The one-dimensional exponential model of [H–He–H]⁺

Three electrons on a continuous line repel by w(r) = exp(−r/2), in atomic units. Fixed nuclei of charges 1, 2 and 1 at x = −2, 0.5 and 2 attract each with v(x) = −exp(−|x + 2|/2) − 2 exp(−|x − 0.5|/2) − exp(−|x − 2|/2). E is the lowest doublet, and E′ the second doublet. Nuclear repulsion is not included.

Bounds, including those on v and orbital energies, are rounded outwards (lower ones down, upper ones up). Gaps come from the printed numbers.

Cutting the line at ±12 with Neumann conditions can only lower E, and v ≥ −0.015 outside. With one, two or three electrons out there, their repulsion dropped and the rest bounded as below, the energy is at least −3.622 − 0.015 = −3.637, −2.122 − 2 × 0.015 = −2.152 or −3 × 0.015 = −0.045. So a lower bound for |x| < 12 holds on the whole line, up to −3.637.

At the nuclei, v(−2) = −1 − 2 exp(−1.25) − exp(−2) = −1.708, v(0.5) = −exp(−1.25) − 2 − exp(−0.75) = −2.759 and v(2) = −exp(−2) − 2 exp(−0.75) − 1 = −2.080. Inside the cuts, orbitals 1 to 4 have energies of at least −2.122, −1.472, −1.070, −0.620. Dropping w gives E ≥ −2 × 2.122 − 1.472 = −5.716.

A preliminary trial state gives E ≤ −4.35. Bazley's inequality w ≥ P[P(w + c)⁻¹P]⁻¹P − c holds for any projection P and shift c > 0. If P keeps the orbital products with energy under the cutoff −4.35 + 3c, all others stay at or above −4.35, and a finite matrix gives the bound. Projected singly, the pairs in the orbitals (1,1,2), even or odd under exchange, would trade means for harmonic means:
pair | number | ⟨w⟩ | 1/⟨1/(w + 0.02)⟩ − 0.02
(1,1) even | 1 | 0.657 | 0.574
(1,2) odd | 1.5 | 0.475 − 0.099 ≈ 0.376 | 0.306
(1,2) even | 0.5 | 0.475 + 0.099 ≈ 0.574 | 0.459
First order is about −5.716 + 0.657 + 1.5 × 0.376 + 0.5 × 0.574 ≈ −4.208. The cutoff −4.29 keeps eight doublets and gives −4.397. The best trial state's main configurations in the first eight orbitals have these uncertified weights.
orbitals | energy | in that matrix's lowest state | in the best trial state
(1,1,2) | −2 × 2.122 − 1.472 = −5.716 | 0.7946 | 0.7942
(1,1,3) | −2 × 2.122 − 1.070 = −5.314 | 0.0963 | 0.0772
(1,1,4) | −2 × 2.122 − 0.620 = −4.864 | 0.0558 | 0.0616
(1,2,3) | −2.122 − 1.472 − 1.070 = −4.664 | 0.0447 | 0.0589
(1,2,2) | −2.122 − 2 × 1.472 = −5.066 | 0.0077 | 0.0015
(1,3,4) | −2.122 − 1.070 − 0.620 = −3.812 | left out | 0.0009
(1,2,4) | −2.122 − 1.472 − 0.620 = −4.214 | left out | 0.0009
all others | – | 0.0009 | 0.0048

Rayleigh–Ritz with walls at ±12 gives upper bounds, and gaps are relative to w's effect, 1.36.
c | cutoff | Neumann states | lower | upper | gap | time
0.02 | −4.29 | 8 | −4.397 | −4.345 | 3.8% | 0.11 s
0.2 | −3.75 | 22 | −4.372 | −4.349 | 1.7% | 0.16 s
0.5 | −2.85 | 72 | −4.3597 | −4.3528 | 0.51% | 0.21 s
1 | −1.35 | 310 | −4.3564 | −4.3542 | 0.16% | 0.25 s
1.5 | 0.15 | 867 | −4.3556 | −4.3545 | 0.081% | 1.2 s
So −4.3556 ≤ E ≤ −4.3545. Removing electrons in turn (the least spin is lowest, by Lieb–Mattis) leaves [H–He–H]²⁺ in [−3.62123, −3.62119], costing 0.73327 to 0.73441, then [H–He–H]³⁺ in [−2.12175, −2.12174], costing 1.49944 to 1.49949.

The same method encloses the other state.
state | bound without w (inside the cuts) | main orbitals and weight | lower | upper | minus E
second doublet | −5.314 | (1,1,3), 65% | −4.05480 | −4.05380 | [0.29970, 0.30180]

Moving the three nuclei gives:
spacings | nuclear repulsion | that plus E | E′ − E
1.5, 0.5 | 2w(0.5) + 2w(1.5) + w(2) = 2.8702 | [−2.2484, −2.2468] | [0.4065, 0.4113]
2, 1 | 2w(1) + 2w(2) + w(3) = 2.1720 | [−2.5676, −2.5662] | [0.3723, 0.3762]
2.5, 1.5 | 2w(1.5) + 2w(2.5) + w(4) = 1.65308 | [−2.7026, −2.7014] | [0.29970, 0.30180]
3, 2 | 2w(2) + 2w(3) + w(5) = 1.2641 | [−2.7404, −2.7386] | [0.2212, 0.2249]
4, 3 | 2w(3) + 2w(4) + w(7) = 0.7471 | [−2.7029, −2.7004] | [0.1081, 0.1135]
So along this path the total has a local minimum between (2.5, 1.5) and (4, 3).